TE gap above band 1 of a square photonic crystal of round holes, with plane group p4mm

Light in the plane of an infinite crystal obeys −∇·(∇H/ε) = (2πν)² H, for the field perpendicular to the plane, where ν is 1 over the vacuum wavelength. The cell is spanned by perpendicular vectors of length 1. With centres in fractional coordinates, ε = 1 in a disc of radius 0.44 centred at (1/2, 1/2); and ε = 16 elsewhere. Bound max ν₁(k) and min ν₂(k) over the Brillouin zone.

Bounds, including that on |k|, are rounded outwards (lower ones down, upper ones up). So are the percentages that bound gap/midgap, which come from the printed bounds on ν.

Wave vectors are listed in the reciprocal basis, so exp(2πi G·r) is periodic for integers G = (h, j), and |G|² = h² + j². The discs fill f = π×0.44² ≈ 0.6082 of the cell. So 1/ε has mean 0.6327 and Fourier coefficients (15/16) × f F S, where F = 2J₁(x)/x at x = 2π|G| × radius, and S is the mean of exp(−2πi G·r) over the centres. These are the first few, with each entry calculated from unrounded values:

G | G² | x | F | S | coefficient
(1, 0) | 1 | 2.76 | 0.305 | −1 | −0.1738
(1, 1) | 2 | 3.91 | −0.016 | 1 | −0.0091
(2, 0) | 4 | 5.53 | −0.123 | 1 | −0.0701
(2, 1) | 5 | 6.18 | −0.077 | −1 | 0.0438
(2, 2) | 8 | 7.82 | 0.052 | 1 | 0.0299
(3, 0) | 9 | 8.29 | 0.064 | −1 | −0.0365
(3, 1) | 10 | 8.74 | 0.061 | 1 | 0.0349

Write [g] for a function's matrix in the kept plane waves. Ritz's method, with [1/ε], gives upper bounds. By Cauchy–Schwarz, multiplication by a positive g is at least the operator that is [1/g]⁻¹ on those waves and 0 on the rest. Apply that to g = 1/ε − 1/c, with a constant c > 16. The omitted waves then decouple and see ε = c. So replacing [1/ε] by 1/c + [1/g]⁻¹ gives lower bounds, so long as each omitted wave has |k + G|² ≥ cν².

For example, at k = (1/2, 0) keep the two waves with |k + G|² = 0.25, the next having 1.25. The better standing wave puts 0.6082 − 0.1854 of its squared gradient in the discs, so its Ritz value is ν² ≈ 0.25×(0.4228/1 + 0.5772/16), and ν₁ ≤ 0.339. For ν = 0.151, c ≈ 54.82, and the replacement's smaller eigenvalue is 1/c + 1/(0.4228×1.0186 + 0.5772×22.595) ≈ 0.09247, at least ν²/|k|² ≈ 0.09120. So ν₁ ≥ 0.151 there.

Symmetry and time reversal leave 1/8 of the zone, a triangle with corners Γ = (0, 0), X = (1/2, 0) and M = (1/2, 1/2). There |k| ≤ 0.708, so c = (least omitted |G| − 0.708)²/0.38², rounded down, serves up to ν = 0.38. The usual inverse rule, [ε]⁻¹, is the limit c → ∞, which has no such guarantee. Where a coarse search puts the edges:

waves | next G² | c | ν₁ at M | ν₂ at X | ν₂ by the inverse rule | time
21 | 8 | 31.1 | [0.242, 0.414] | [0.273, 0.378] | 0.288 | 6 ms
61 | 20 | 98.1 | [0.256, 0.345] | [0.286, 0.330] | 0.289 | 10 ms
193 | 64 | 368 | [0.258, 0.287] | [0.289, 0.310] | 0.290 | 57 ms
593 | 193 | 1203 | [0.258, 0.273] | [0.290, 0.302] | 0.290 | 0.7 s

With 593 waves, the symmetry points and corners have:

k | vacuum ν² | ν₁ | ν₂
Γ | 0, 1 (×4) | [0.000, 0.001] | [0.350, 0.361]
X | 1/4 (×2) | [0.177, 0.187] | [0.290, 0.302]
M | 1/2 (×4) | [0.258, 0.273] | [0.301, 0.314]

The quadratic form is convex in k. So on a triangle, the top Ritz value in the centre's lowest state is greatest at a corner, and bounds ν₁ from above. Five triangles give ν₁ ≤ 0.294:

corners | its ν there
Γ, X, (1/4, 1/4) | 0.179, 0.289, 0.202
(1/4, 1/4), X, (1/2, 1/4) | 0.238, 0.238, 0.251
(1/4, 1/4), (1/2, 1/4), (3/8, 3/8) | 0.203, 0.264, 0.251
(3/8, 3/8), (1/2, 1/4), (1/2, 3/8) | 0.261, 0.244, 0.266
(3/8, 3/8), (1/2, 3/8), M | 0.263, 0.267, 0.294

For ν₂, take the lower-bound form, replace it by its tangent in k at the centre, and add a large penalty, of rank one, on its own lowest state there. The least eigenvalue is then at most ν₂², and concave in k, so it's least at a corner. Five triangles give ν₂ ≥ 0.275:

corners | its ν there
Γ, (1/4, 0), (1/4, 1/4) | 0.339, 0.321, 0.304
(1/4, 0), (3/8, 1/8), (1/4, 1/4) | 0.321, 0.300, 0.313
(1/4, 0), X, (3/8, 1/8) | 0.320, 0.275, 0.302
(1/4, 1/4), X, (1/2, 1/4) | 0.309, 0.276, 0.288
(1/4, 1/4), (1/2, 1/4), M | 0.308, 0.288, 0.293

Now bisect the worst cell repeatedly, each half keeping its parent's bound if that is better.

triangles | max ν₁ ≤ | min ν₂ ≥ | gap/midgap ≥ | time
1 + 1 | 0.414 | 0.204 | not proved | 0.3 s
5 + 5 | 0.294 | 0.275 | not proved | 2.1 s
20 + 20 | 0.273 | 0.289 | 5.6% | 9.4 s

So 0.273 < ν < 0.289 has no TE mode. Conversely ν₁ ≥ 0.258 at M and ν₂ ≤ 0.302 at X, which encloses both edges and limits the ratio to 15.8%. Before rounding, the cutoff's uncertainty in those two levels makes up nearly all of the enclosures' combined width. Those two Ritz states hold 88% and 75% of their electric energy where ε = 16.

TM modes fill this gap: band 3 runs from below 0.254 at M to above 0.338 at X.

With 293 waves and other sizes:

radius | max ν₁ | min ν₂
0.38 | [0.215, 0.224] | [0.238, 0.250]
0.42 | [0.239, 0.255] | [0.270, 0.285]
0.46 | [0.286, 0.330] | [0.311, 0.330]
0.5 | [0.384, 0.414] | [0.364, 0.388]